Ground-state bootstrap of an anharmonic well in a magnetic field

A spinless particle of unit mass and charge moves in ℝ², with ħ = 1, in a uniform field B = 3 across the plane. H = ½(p − A)² + V, with A = ½B(−y, x) and
  V = 0.5x² + 0.25x⁴ − 0.5y² + y⁴ + 0.25x²y² − 0.25xy².
Bound the ground energy E₀ on both sides.

Bounds, including those on V and trial energies, are rounded outwards (lower ones down, upper ones up). Widths, growth factors and percentages come from the printed numbers, and keep two significant digits.

Expanded,
  H = 0.5p_x² + 0.5p_y² − 1.5xp_y + 1.5yp_x + 0.25x⁴ + 0.25x²y² + y⁴ − 0.25xy² + 1.625x² + 0.625y².
Means are averaged over the symmetry y → −y with complex conjugation. The equations of motion are
  i[H, x] = p_x + 1.5y
  i[H, y] = p_y − 1.5x
  i[H, p_x] = 1.5p_y − x³ − 0.5xy² + 0.25y² − 3.25x
  i[H, p_y] = −1.5p_x − 0.5x²y − 4y³ + 0.5xy − 1.25y
and stationarity gives
  O = y: ⟨p_y⟩ − 1.5⟨x⟩ = 0
  O = p_x: 1.5⟨p_y⟩ − ⟨x³⟩ − 0.5⟨xy²⟩ + 0.25⟨y²⟩ − 3.25⟨x⟩ = 0
  O = xy: ⟨xp_y⟩ + ⟨yp_x⟩ − 1.5⟨x²⟩ + 1.5⟨y²⟩ = 0
  O = xp_x: ⟨p_x²⟩ + 1.5⟨xp_y⟩ + 1.5⟨yp_x⟩ − ⟨x⁴⟩ − 0.5⟨x²y²⟩ + 0.25⟨xy²⟩ − 3.25⟨x²⟩ = 0
  O = yp_y: ⟨p_y²⟩ − 1.5⟨xp_y⟩ − 1.5⟨yp_x⟩ − 0.5⟨x²y²⟩ − 4⟨y⁴⟩ + 0.5⟨xy²⟩ − 1.25⟨y²⟩ = 0
No operator lowers the ground energy, so ⟨O†[H, O]⟩ ≥ 0:
  O = x − iy: −⟨xp_y⟩ + ⟨yp_x⟩ + 1.5⟨x²⟩ + 1.5⟨y²⟩ + 1 ≥ 0
  O = p_x + ip_y: −1.5⟨p_x²⟩ − 1.5⟨p_y²⟩ + ⟨x³p_y⟩ − 0.5⟨x²yp_x⟩ + 0.5⟨xy²p_y⟩ − 4⟨y³p_x⟩ + 0.5⟨xyp_x⟩ − 0.25⟨y²p_y⟩ + 3.25⟨xp_y⟩ − 1.25⟨yp_x⟩ + 1.75⟨x²⟩ + 6.25⟨y²⟩ − 0.25⟨x⟩ + 2.25 ≥ 0
  O = p_x − ip_y: 1.5⟨p_x²⟩ + 1.5⟨p_y²⟩ − ⟨x³p_y⟩ + 0.5⟨x²yp_x⟩ − 0.5⟨xy²p_y⟩ + 4⟨y³p_x⟩ − 0.5⟨xyp_x⟩ + 0.25⟨y²p_y⟩ − 3.25⟨xp_y⟩ + 1.25⟨yp_x⟩ + 1.75⟨x²⟩ + 6.25⟨y²⟩ − 0.25⟨x⟩ + 2.25 ≥ 0
  O = p_x − ix: −⟨p_x²⟩ + 1.5⟨xp_y⟩ − 1.5⟨yp_x⟩ − ⟨x⁴⟩ − 0.5⟨x²y²⟩ + 0.25⟨xy²⟩ − 1.75⟨x²⟩ + 0.25⟨y²⟩ + 2.125 ≥ 0
  O = p_y − iy: −⟨p_y²⟩ + 1.5⟨xp_y⟩ − 1.5⟨yp_x⟩ − 0.5⟨x²y²⟩ − 4⟨y⁴⟩ + 0.5⟨xy²⟩ + 0.25⟨x²⟩ + 4.75⟨y²⟩ − 0.25⟨x⟩ + 1.125 ≥ 0
Products of x and p are Weyl-ordered.

The lowest Landau level and V ≥ −0.065, which a sum of squares proves, give E₀ ≥ 1.435. With mixed moments, H equals 1.6 + v†Gv, where the positive pivots of G's Gaussian elimination show that it is a sum of squares:
  v = (p_y, ip_x, y², x², iy, x, 1), G = [0.5, −0.42, 0, 0, −0.831, −0.75, 0; −0.42, 0.5, −0.051, 0.011, 0.75, 0.951, 0.0004; 0, −0.051, 1, 0.125, −0.018, −0.125, −0.388; 0, 0.011, 0.125, 0.25, 0.004, 0, −0.103; −0.831, 0.75, −0.018, 0.004, 1.401, 1.36, 0; −0.75, 0.951, −0.125, 0, 1.36, 1.831, 0.011; 0, 0.0004, −0.388, −0.103, 0, 0.011, 0.182], pivots ≈ 0.50, 0.15, 0.98, 0.23, 0.0015, 0.0037, 0.017
So E₀ ≥ 1.6.

By themselves, squares O†O with O above weight 2 add nothing, since their leading terms can't cancel. They count in the rows that impose both ⟨O†O⟩ ≥ 0 and ⟨O†[H, O]⟩ ≥ 0. The weights are 1 for x and y and 2 for each momentum. The table has the least and greatest ⟨H⟩ that the constraints allow, for all O up to a weight, from exactly checked semidefinite duals. The width between them is relative to E₀ − min V ≈ 1.87.

constraints | free moments | lower | upper | width | seconds
squares only | 16 | 1.61 | none | — | 0.02
both, weight 2 | 13 | 1.61 | 2.08 | 0.25 | 0.05
both, weight 3 | 27 | 1.7996 | 1.820 | 0.011 | 0.2
both, weight 4 | 43 | 1.8010375 | 1.80116 | 6.6×10⁻⁵ | 0.6
both, weight 5 | 70 | 1.80104379 | 1.80104390 | 5.9×10⁻⁸ | 3

A trial state with 46 oscillator states a mode gives E₀ ≤ 1.80104382. With constraints left out at weight 3, each bound's distance from the opposite end of the best interval, [1.80104379, 1.80104382], grows by the factor in brackets:

restriction | lower | upper
momenta appear in no product | 1.788 (×9.0) | 2.08 (×15)
no O above weight 2 mixes variables | 1.7920 (×6.3) | 1.823 (×1.2)
⟨O†[H, O]⟩ ≥ 0 only to weight 2, stationarity kept | 1.61 (×130) | 2.08 (×15)
⟨O†O⟩ only to weight 2 | 1.69 (×77) | 2.08 (×15)

With ⟨H⟩ at most the trial state's energy, the constraints bound other means, beside uncertified values.

mean of | certified at weight 3 | an optimum with squares only
L = xp_y − yp_x | [0.0036, 0.0095] | 0.051
x² + y² | [0.4972, 0.5017] | 0.59
x | [0.0332, 0.0353] | 0.049
x² − y² | [−0.0088, −0.0015] | −0.14
(x² + y²)² | [0.475, 0.486] | 0.36

The trial states (x + iy)ᵐ exp(−(x² + y²)/4v) have energies
  m = 0: 0.25/v + 2.25v + 4v² ≤ 1.813 at v = 0.24
  m = 1: 0.5/v − 1.5 + 4.5v + 12v² ≤ 2.344 at v = 0.22
At B = 0, weight 3 and a trial state put the ground energy in [1.1577, 1.1616], so the diamagnetic shift is in [0.63944, 0.64335]. Keeping the zero-field state adds B²⟨x² + y²⟩/8 ≈ 0.749, which is 16% above the shift's upper bound. In other fields, at weight 3:

B | E₀ | ⟨xp_y − yp_x⟩
1.5 | [1.336, 1.371] | [0.0004, 0.031]
4.5 | [2.414, 2.428] | [0.004, 0.060]
6 | [3.098, 3.109] | [0.010, 0.092]